Density-matrix conditions for a ring of 11 sites in the attractive Hubbard model

The 11 sites have one orbital each, and the 11 bonds are 1–2–…–11 and 1–11. The Hamiltonian is H = −t Σ hᵢⱼ + U Σ nᵢ↑nᵢ↓, where hᵢⱼ = Σσ (c†ᵢσ cⱼσ + h.c.) hops along a bond. Here t = 1 and U = −2, so energies are in units of t.

We bound E₀, the lowest energy of this finite lattice model with 11 electrons and any spin, by minimizing ⟨H⟩ under conditions that every two-electron density matrix obeys. The dual solutions are verified in interval arithmetic.

Bounds are rounded outwards (lower ones down, upper ones up, after a tiny safety margin that can shift even round values). Gaps, gains and their percentages come from the printed numbers.

The one-electron levels are −2, −1.683 (twice), −0.831 (twice), 0.285 (twice), 1.310 (twice) and 1.919 (twice), so 11 free electrons leave an open shell, with one in the two orbitals at 0.285. The best determinant found gives E₀ ≤ −19.294 and a Lanczos vector of spin 1/2 over 213,444 determinants gives E₀ ≤ −19.965, a correlation energy of 0.671.

Averaged over spin rotations and the 22 permutations of the sites that preserve H, the one- and two-electron density matrices have 222 distinct entries, which fix ⟨H⟩ and are tied by ⟨Σnᵢ⟩ = 11 and ⟨c†c(Σnᵢ − 11)⟩ = 0. Condition D asks for ⟨A†A⟩ ≥ 0 for every combination A of products cc, which gives blocks of 66 singlet and 55 triplet pairs. Alone, it lets all 55 electron pairs take the ground state of two electrons with the one-body terms divided by 10. That energy is at least −2.0397 for a singlet and −0.3683 for a triplet, so E₀ ≥ 55×(−2.0397) = −112.1835.

Q does the same for c†c†, and G for c†c less a constant, with 121 charge and 121 spin operators. T1 and T2 ask for ⟨A†A + AA†⟩ ≥ 0 with A made of ccc or of c†cc, in which three-electron terms cancel. Here their terms lie on at most two sites or on one of the 11 connected triples. Symmetry splits the blocks further.

conditions | largest block | seconds | E₀ ≥ | gap/correlation energy
DQ | 36 | 0.2 | −110.001 | 13418%
DG | 61 | 1.0 | −20.553 | 88%
DQG | 61 | 1 | −20.455 | 73%
DQG + T1 | 66 | 1.6 | −20.413 | 67%
DQG + T2 terms within a bond | 61 | 1.4 | −20.455 | 73%
DQG + T2 terms on any two sites | 171 | 3.5 | −20.420 | 68%
DQG + T1 + T2 | 204 | 5.9 | −20.342 | 56%
DQG at Sᶻ = ½, without the spin average | 121 | 13 | −20.218 | 38%

The optima found violate the missing conditions by these lowest eigenvalues, for A with a unit vector of coefficients over distinct products of spin orbitals.

optimum | Q (singlet, triplet) | G (charge, spin) | T1 (spin ½, 3/2) | T2 (spin ½, 3/2)
D | −0.43, −0.41 | −6.3, −6.6 | −0.84, −0.50 | −6.1, −6.0
DQ | imposed | ≈ 0, −4.5 | −0.50, −0.50 | −4.5, −4.5
DG | −0.13, −0.017 | imposed | −0.021, ≥ 0 | −0.022, −0.0073
DQG | imposed | imposed | −0.018, ≥ 0 | −0.010, −0.0074
DQG + T1 | imposed | imposed | imposed | −0.0078, −0.0078

A most violated T2 operator at the DQG optimum has 46%, 47% and 7% of its weight on one, two and three sites. Of the 0.113 that T1 and T2 gain together, T1 alone brings 37% and T2 within bonds 0%. Taking one block out of DQG lowers its unrounded bound by 89.545 for G's spin block, 0.081 for G's charge block, 0.060 for Q's singlets, 0.034 for D's singlets, 0.012 for D's triplets and 0.006 for Q's triplets. Some of the uncertified optimal moments compare with the symmetry-averaged trial state's as follows.

moment | DQ | DQG | all five | trial state
⟨n₁↑n₁↓⟩ | 5.000 | 0.351 | 0.339 | 0.315
⟨h₁₂⟩ | 0.000 | 1.158 | 1.172 | 1.186
⟨S₁·S₂⟩ | 0.000 | −0.088 | −0.097 | −0.098
natural occupation 5 | 1.000 | 1.880 | 1.909 | 1.923
natural occupation 6 | 1.000 | 0.578 | 0.559 | 0.543
natural occupation 7 | 1.000 | 0.578 | 0.559 | 0.543

As U varies, the first three rungs give these lower bounds.

U | best determinant | trial spin | E₀ ≤ | DQ | DG | DQG | last gap/correlation energy
−4 | −25.987 | 1/2 | −27.533 | −220.001 | −28.993 | −28.874 | 87%
1 | −11.052 | 1/2 | −11.236 | −11.984 | −11.368 | −11.339 | 56%
2 | −8.390 | 1/2 | −9.119 | −10.916 | −9.512 | −9.447 | 45%
4 | −4.781 | 1/2 | −6.190 | −9.489 | −6.966 | −6.868 | 48%
8 | −2.472 | 1/2 | −3.530 | −7.770 | −4.359 | −4.284 | 71%
16 | −1.246 | 1/2 | −1.839 | −5.923 | −2.429 | −2.387 | 92%